Ground state of 23 particles with the Riesz repulsion 1/r² in a 3D harmonic trap

23 identical classical particles move in 3 dimensions, each with the energy U = ρ²/2 at distance ρ from the centre. Each of the 253 pairs adds v = 1/r², with r the straight-line distance. Enclose the lowest energy E₀ over all configurations.

Bounds are rounded outwards (lower ones down, upper ones up). Gaps come from the printed bounds.

The tangent in r² at r = 2.61 gives v ≥ 0.29359 − 0.02155r² (rounded outwards). As Σ_pairs r² ≤ 23 Σρ², each particle is left with U − 0.49565ρ² ≥ 0, and E₀ ≥ 74.2.

The best of 600 numerical descents (point group D3h), with its particles grouped by ρ, and with distances and energies from the unrounded positions:
particles | ρ | nearest r | ΣU | Σv within
3 | 0.832 | 1.44 | 1.037 | 1.446
20 | 1.99 to 2.16 | 1.55 to 1.61 | 44.536 | 30.147
Pairs between rows add 13.980. The total, verified and rounded up, gives E₀ ≤ 91.15.

Let K(x, x′) = Σ_m K_m(ρ, ρ′) P_m(cos γ), with Legendre polynomials of the angle γ at the centre. If each K_m is a positive semidefinite form in a few functions of ρ, then Σ_ij K, with i = j included, is a sum of squares. Subtracting it and sharing the one-body terms among the pairs gives E₀ ≥ 253 min [v − 2K(x, x′) + W(x) + W(x′)] with W = [U − K(x, x)]/22. With functions adapted to the trial configuration above, a semidefinite program picks K at sampled positions, and the minimum is then bounded rigorously on small cells, and far out by the growth of U. Its dual, the relaxed optimum, is a pair distribution that no configuration need have. The table gives its (uncertified) particle count and mean ρ in zones cut midway between the rows above. Gaps are relative to 23a|v′(a)| = 18.7, with a = 1.57 the median nearest distance.
functions for m = 0, 1, … | relaxed optimum | lower bound | gap | seconds
3 1 1 1 | 1.77 at 0.95, 21.23 at 1.81 | 81.47 | 52% | 3.9
4 2 2 1 1 1 | 0.77 at 0.61, 22.23 at 1.95 | 88.40 | 15% | 4.6
5 3 2 2 2 1 1 | 2.3 at 0.69, 20.7 at 2.07 | 90.39 | 4.1% | 5.8
6 4 3 3 2 2 2 1 1 1 | 2.52 at 0.77, 20.48 at 2.09 | 90.92 | 1.2% | 6.8
6 5 4 4 3 3 2 2 2 1 1 1 1 | 2.44 at 0.74, 20.56 at 2.09 | 90.96 | 1.0% | 6.3

A harmonic costs nothing on a thin shell where its own sum vanishes. On the trial's largest row, the unrounded angles give Σ_ij P_m(cos γ) = 0, 0.08, 0.35, 0.44, 0.17, 3.77, 9.48, 108.96, 10.11, 6.37, 5.84, 7.08 for m = 1 to 12. Of the best kernel's gap of 0.19 (with shares from unrounded values), 45% is the trial's Σ_ij K, led by m = 6 (17%), m = 7 (12%) and m = 4 (8%). Passing from sampled positions to whole cells loses 11%, and the rest is pairs above the minimum.

The number n of particles with ρ < 1.4375 is 3 in the trial and 2.44 in the best kernel's relaxed optimum. Once n is fixed, pairs with two, one or no particles there can have separate minima. For n = 3 a new kernel gives 3 × 0.36684 + 60 × 0.36083 + 190 × 0.35912 ≥ 90.98. One more kernel is made for n = 0 to 2 together and one for n = 4 to 23 together (18 s in all), and each n takes the best bound from any kernel, the earlier ones included:
n | E, at least
0 | 91.05
1 | 91.03
2 to 3 | 90.98
4 | 91.05
5 | 91.14
6 to 23 | 91.23
Bounds above 91.15 rule out all but n = 0 to 5 for a ground state. In all, 90.98 ≤ E₀ ≤ 91.15, a gap of 0.91% against the tangent's 91%.